Ising model on the fcc lattice, with J₁, J₂, J₃, J₄ and J₅

The infinite fcc lattice consists of the integer points (x, y, z) with x + y + z even, with metric R² = x² + y² + z². Each site has a spin σ = ±1, and H = Σ J σᵢσⱼ, counting each pair once, with couplings labelled by symmetry class.

class | R² | example | pairs per site
1 | 2 | (0,0,0) to (1,1,0) | 6
2 | 4 | (0,0,0) to (2,0,0) | 3
3 | 6 | (0,0,0) to (2,1,1) | 12
4 | 8 | (0,0,0) to (2,2,0) | 6
5 | 10 | (0,0,0) to (3,1,0) | 12

Bound the ground-state energy per site, E₀, for (J₁, J₂, J₃, J₄, J₅) = (−3, −1, 1, 1, 1), (6, 1, 1, 1, 1), (6, 1, 4, −4, −6) and (5, 2, −2, −1, −1).

With spatial averages C = ⟨σᵢσⱼ⟩, the energy per site is E = 6J₁C₁ + 3J₂C₂ + 12J₃C₃ + 6J₄C₄ + 12J₅C₅. An inequality that holds in every state of a small cluster can be averaged over all the cluster's symmetry images. That makes it a linear constraint on these moments in any configuration, periodic or not. Below, a, b, c, … are the values on a cluster's sites, in order, and brackets give the classes of their pairs. Each step adds a constraint that the last optimum violates, and minimizes E again. The steps were picked from a wider search, with the final certificate known.

For (−3, −1, 1, 1, 1), E = −18C₁ − 3C₂ + 12C₃ + 6C₄ + 12C₅. Term by term, E ≥ −51 at the moments (C₁, C₂, C₃, C₄, C₅) = (1, 1, −1, −1, −1).
On the triangle a (0,0,0), b (1,1,0), c (−1,0,1) [ab, ac in class 1; bc in 3], ⟨(b+c−a)²⟩ = 3 − 4C₁ + 2C₃ ≥ 1, as the sum is odd, so L₁ = 1 − 2C₁ + C₃ ≥ 0. It was −2 at the last optimum; now linear programming gives E ≥ −33 at (0, 1, −1, −1, −1).
On the triangle a (0,0,0), b (3,1,0), c (1,3,0) [bc in 4; ab, ac in 5], (a+b+c)² ≥ 1 gives L₂ = 1 + C₄ + 2C₅ ≥ 0. It was −2; now E ≥ −21 at (0, 1, −1, −1, 0).
On (1,2,−1), (0,0,0), (2,1,1) [all pairs in class 3], (a+b+c)² ≥ 1 gives L₃ = 1 + 3C₃ ≥ 0. It was −2; now E ≥ −19 at (1/3, 1, −1/3, −1, 0).
On (−2,0,0), (0,0,0), (1,1,0) [bc in 1; ab in 2; ac in 5], (a−b+c)² ≥ 1 gives L₄ = 1 − C₁ − C₂ + C₅ ≥ 0. It was −1/3; now E ≥ −18 at (1/3, 2/3, −1/3, −1, 0).
On (0,0,0), (1,1,0), (2,2,0) [ab, bc in 1; ac in 4], (a−b+c)² ≥ 1 gives L₅ = 1 − 2C₁ + C₄ ≥ 0. It was −2/3; now E ≥ −17 at (1/3, 1/3, −1/3, −1/3, −1/3).
On a (1,−1,0), b (−2,0,0), c (0,0,0), d (1,1,0), e (0,0,2) [ac, cd in 1; ad, bc, ce in 2; ae, de in 3; be in 4; ab, bd in 5], ⟨(a+b−c+d+e)²⟩ = 5 − 4C₁ − 2C₂ + 4C₃ + 2C₄ + 4C₅ ≥ 1, so L₆ = 2 − 2C₁ − C₂ + 2C₃ + C₄ + 2C₅ ≥ 0. It was −2/3; now E ≥ −15 at (1/2, 0, 0, 0, −1/2).
The certificate is E + 15 = 6L₁ + 3L₂ + 3L₆, in which no term is negative. From above, a search of periodic cells suggests σ = −1 only where x + y − z ≡ 0, 2 mod 8 (4-site cell). Per cell 6 of 24, 6 of 12, 24 of 48, 12 of 24 and 36 of 48 pairs are antiparallel, which matches the optimum, so E₀ = −15.
Relative to the ordering energy (a uniformly random configuration’s energy minus this one’s), 15, the gap went 240%, 120%, 40%, 27%, 20%, 13%, 0, and dropping one constraint reopens it to 40% (L₁), 20% (L₂) or 13% (L₆). For general couplings the multipliers are 3J₂ + 6J₅ − 3J₁ − 6J₄ on L₁, (9J₂ + 30J₅ − 3J₁ − 12J₃ − 6J₄)/4 on L₂, (6J₅ − 3J₁ − 3J₂ − 12J₃ − 6J₄)/2 on L₄, (18J₄ − 3J₁ − 3J₂ − 12J₃ − 18J₅)/4 on L₅ and (3J₁ − 3J₂ + 12J₃ + 6J₄ − 6J₅)/2 on L₆. Varying J₂ alone, the proof holds for −7/3 ≤ J₂ ≤ −1.

For (6, 1, 1, 1, 1), E = 36C₁ + 3C₂ + 12C₃ + 6C₄ + 12C₅. With L₁ to L₆, E ≥ −49 at (−1, −1, −1/3, −1, 0).
On a (1,−1,0), b (0,0,0), c (3,1,0), d (1,0,1), e (0,1,1) [ab, ad, bd, be, de in 1; ae, cd in 3; ac in 4; bc, ce in 5], ⟨(a+b+c+d+e)²⟩ = 5 + 10C₁ + 4C₃ + 2C₄ + 4C₅ ≥ 1, so L₇ = 2 + 5C₁ + 2C₃ + C₄ + 2C₅ ≥ 0. It was −14/3; now E ≥ −21 at (−1, −1, 0, 1, 1).
On a (1,0,−1), b (1,−1,0), c (0,0,0), d (2,0,0), e (1,1,0), f (1,0,1), g (0,1,1) [ab, ac, ad, ae, bc, bd, bf, ce, cf, cg, de, df, ef, eg, fg in 1; af, be, cd in 2; ag, bg, dg in 3], ⟨(a+b+c+d+e+f+g)²⟩ = 7 + 30C₁ + 6C₂ + 6C₃ ≥ 1, so L₈ = 1 + 5C₁ + C₂ + C₃ ≥ 0. It was −5; now E ≥ −67/5 at (−1/15, −1/3, −1/3, −1, 0).
On a (−1,−1,0), b (2,0,0), c (1,1,0), d (0,2,0), e (1,0,1) [bc, be, cd, ce in 1; ae, de in 3; ac, bd in 4; ab, ad in 5], ⟨(a+b+c+d+e)²⟩ = 5 + 8C₁ + 4C₃ + 4C₄ + 4C₅ ≥ 1, so L₉ = 1 + 2C₁ + C₃ + C₄ + C₅ ≥ 0. It was −7/15, but (−1/15, −1/3, −1/3, −1/15, −7/15) still reaches −67/5.
On a (1,0,−1), b (0,0,0), c (2,0,0), d (1,3,0), e (1,0,1) [ab, ac, be, ce in 1; ae, bc in 2; ad, bd, cd, de in 5], ⟨(a+b+c+d+e)²⟩ = 5 + 8C₁ + 4C₂ + 8C₅ ≥ 1, so L₁₀ = 1 + 2C₁ + C₂ + 2C₅ ≥ 0. It was −2/5; now E ≥ −13 at (−1/3, 1/3, 1/3, −1/3, −1/3).
The certificate is E + 13 = 4L₇ + 2L₈ + 2L₉ + L₁₀. Take σ = −1 only where 2x + z ≡ 0, 1 mod 4 (4-site cell, chalcopyrite-like order). Per cell 16 of 24, 4 of 12, 16 of 48, 16 of 24 and 32 of 48 pairs are antiparallel, which matches the optimum, so E₀ = −13.
Relative to the ordering energy, 13, the gap went 277%, 62%, 3.1%, 3.1%, 0, and dropping one constraint reopens it to 22% (L₇), 62% (L₈), 3.1% (L₉) or 3.1% (L₁₀). The simpler choice of σ = −1 only where y ≡ 0 mod 2 (2-site cell, L1₀ order) has moments (−1/3, 1, −1/3, 1, −1/3), so the certificate's nonzero terms are L₉ = 2/3 and L₁₀ = 2/3, and it lies 2·(2/3) + 2/3 = 2 above the lower bound.

For (6, 1, 4, −4, −6), E = 36C₁ + 3C₂ + 48C₃ − 24C₄ − 72C₅. With L₁ to L₁₀, E ≥ −121 at (−1/3, 1, −1/3, 1, 1).
On (0,0,0), (3,1,0), (0,1,1) [ac in 1; ab, bc in 5], (a−b+c)² ≥ 1 gives L₁₁ = 1 + C₁ − 2C₅ ≥ 0. It was −4/3; now E ≥ −79 at (1/15, −1, −1/3, 1, 8/15).
On (−2,0,0), (0,2,0), (1,0,1) [bc in 3; ab in 4; ac in 5], (b+c−a)² ≥ 1 gives L₁₂ = 1 + C₃ − C₄ − C₅ ≥ 0. It was −13/15; now E ≥ −291/5 at (1/15, −1, −1/3, 2/15, 8/15).
On (0,0,0), (3,1,0), (0,2,0) [ac in 2; ab, bc in 5], (a−b+c)² ≥ 1 gives L₁₃ = 1 + C₂ − 2C₅ ≥ 0. It was −16/15; now E ≥ −173/3 at (−1/9, −1/9, −1/3, 2/9, 4/9).
On a (0,0,0), b (3,1,0), c (0,2,0), d (2,1,1), e (1,1,2), add these lines, whose means follow the arrows:
  de − bd → 0, in class 1
  ac → C₂
  ad + ae + cd + ce → 4C₃
  −be → −C₄
  −(ab + bc) → −2C₅
Over 2⁵ states the least sum is −2, so L₁₄ = 2 + C₂ + 4C₃ − C₄ − 2C₅ ≥ 0. It was −5/9; now E ≥ −631/11 at (−7/33, 13/33, −1/3, 3/11, 13/33).
On a (0,0,0), b (2,0,0), c (3,1,0), d (3,0,1), e (0,1,1), add:
  ae + bc + bd + cd → 4C₁
  −ab → −C₂
  −be → −C₃
  −(ac + ad + ce + de) → −4C₅
Over 2⁵ states the least sum is −2, so L₁₅ = 2 + 4C₁ − C₂ − C₃ − 4C₅ ≥ 0. It was −16/33; now E ≥ −375/7 at (−1/7, −1/7, −1/7, 3/7, 3/7).
On a (0,−1,−1), b (−2,0,0), c (1,1,0), d (0,2,0), e (1,0,1), f (0,0,2), add:
  cd + ce + ef → 3C₁
  2ab + cf + de − (ac + ae) → 2C₃
  df − 2(bd + bf) → −3C₄
  −(ad + af) − 2(bc + be) → −6C₅
Over 2⁶ states the least sum is −4, so L₁₆ = 4 + 3C₁ + 2C₃ − 3C₄ − 6C₅ ≥ 0. It was −4/7; now E ≥ −53 at (1/9, 5/9, −1/3, 1/9, 5/9).
The certificate is E + 53 = 5L₃ + 6L₁₁ + 6L₁₄ + 3L₁₅ + 6L₁₆. Take σ = +1 only where z ≡ 0 mod 3 (3-site cell). Per cell 8 of 18, 2 of 9, 24 of 36, 8 of 18 and 8 of 36 pairs are antiparallel, which matches the optimum, so E₀ = −53.
Relative to the ordering energy, 53, the gap went 128%, 49%, 9.8%, 8.8%, 8.2%, 1.1%, 0, and dropping one constraint reopens it to 0.40% (L₁₁), 3.8% (L₁₄), 1.7% (L₁₅) or 1.1% (L₁₆). Dropping just L₃ costs nothing. As C₂ = 5/9 − (17/9)L₃ − 2L₁₁ + 2L₁₄ + L₁₅ − (2/3)L₁₆, any configuration within ε of E₀ has 5/9 − (17/45)ε ≤ C₂ ≤ 5/9 + (1/3)ε.

For (5, 2, −2, −1, −1), E = 30C₁ + 6C₂ − 24C₃ − 6C₄ − 12C₅. With L₁ to L₁₆, E ≥ −834/19 at (−5/19, −13/19, 1, 1, 3/19).
On a (3,0,−1), b (1,−1,0), c (0,0,0), d (1,1,0), e (3,0,1) [bc, cd in 1; ae, bd in 2; ab, ad, be, de in 3; ac, ce in 5], ⟨(b+c+d−a−e)²⟩ = 5 + 4C₁ + 4C₂ − 8C₃ − 4C₅ ≥ 1, so L₁₇ = 1 + C₁ + C₂ − 2C₃ − C₅ ≥ 0. It was −40/19; now E ≥ −33 at (−1/2, 1, 1, 1, −1/2).
On a (0,1,−1), b (2,1,−1), c (0,0,0), d (2,0,0), e (−1,1,0), f (0,2,0), g (2,2,0), k (0,1,1), l (2,1,1) [ac, ae, af, bd, bg, ce, ck, dl, ef, ek, fk, gl in 1; ab, ak, bl, cd, cf, dg, fg, kl in 2; ad, ag, bc, bf, cl, dk, fl, gk in 3; al, bk, cg, df in 4; be, de, eg, el in 5], ⟨(a−b+c−d+e+f−g+k−l)²⟩ = 9 + 24C₁ − 16C₃ − 8C₄ − 8C₅ ≥ 1, so L₁₈ = 1 + 3C₁ − 2C₃ − C₄ − C₅ ≥ 0. It was −3; now E ≥ −1182/85 at (−27/85, 3/17, 7/17, −69/85, 3/85).
On the centred square a (0,0,0), b (2,0,0), c (1,1,0), d (0,2,0), e (2,2,0) [ac, bc, cd, ce in 1; ab, ad, be, de in 2; ae, bd in 4], ⟨(a+b+c+d+e)²⟩ = 5 + 8C₁ + 8C₂ + 4C₄ ≥ 1, so L₁₉ = 1 + 2C₁ + 2C₂ + C₄ ≥ 0. It was −8/85; now E ≥ −762/55 at (−17/55, 13/55, 5/11, −47/55, 1/55).
On a (0,0,0), b (2,0,0), c (0,2,0), d (2,2,0), e (1,1,2) [ab, ac, bd, cd in 2; ae, be, ce, de in 3; ad, bc in 4], ⟨(a+b+c+d−e)²⟩ = 5 + 8C₂ − 8C₃ + 4C₄ ≥ 1, so L₂₀ = 1 + 2C₂ − 2C₃ + C₄ ≥ 0. It was −16/55; now E ≥ −174/13 at (−3/13, −1/13, 3/13, −5/13, 3/13).
On a (1,0,−1), b (0,1,−1), c (3,1,0), d (2,2,0), e (1,3,0), f (1,0,1), g (0,1,1) [ab, cd, de, fg in 1; af, bg in 2; ac, ad, ag, bd, be, bf, cf, df, dg, eg in 3; ce in 4; ae, bc, cg, ef in 5], ⟨(a+b−c−d−e+f+g)²⟩ = 7 + 8C₁ + 4C₂ − 12C₃ + 2C₄ − 8C₅ ≥ 1, so L₂₁ = 3 + 4C₁ + 2C₂ − 6C₃ + C₄ − 4C₅ ≥ 0. It was −10/13; now E ≥ −13 at (−1/6, −1/3, 1/6, 0, 1/6).
The certificate is E + 13 = (2/3)L₈ + (8/3)L₁₇ + (22/3)L₁₈ + (5/6)L₂₀ + (1/2)L₂₁. Take σ = −1 only where 3x + 2y − z ≡ 0, 1, 3, 6 mod 8 (8-site cell). Per cell 28 of 48, 16 of 24, 40 of 96, 24 of 48 and 40 of 96 pairs are antiparallel, which matches the optimum, so E₀ = −13.
Relative to the ordering energy, 13, the gap went 238%, 154%, 7.0%, 6.6%, 3.0%, 0, and dropping one constraint reopens it to 1.2% (L₁₇), 154% (L₁₈), 1.5% (L₂₀) or 3.0% (L₂₁). Dropping just L₈ costs nothing. As C₃ = 1/6 + (2/9)L₈ + (8/9)L₁₇ − (5/9)L₁₈ − (17/36)L₂₀ − (1/12)L₂₁, any configuration within ε of E₀ has 1/6 − (17/30)ε ≤ C₃ ≤ 1/6 + (1/3)ε.

The searches whose results were kept took 2 s.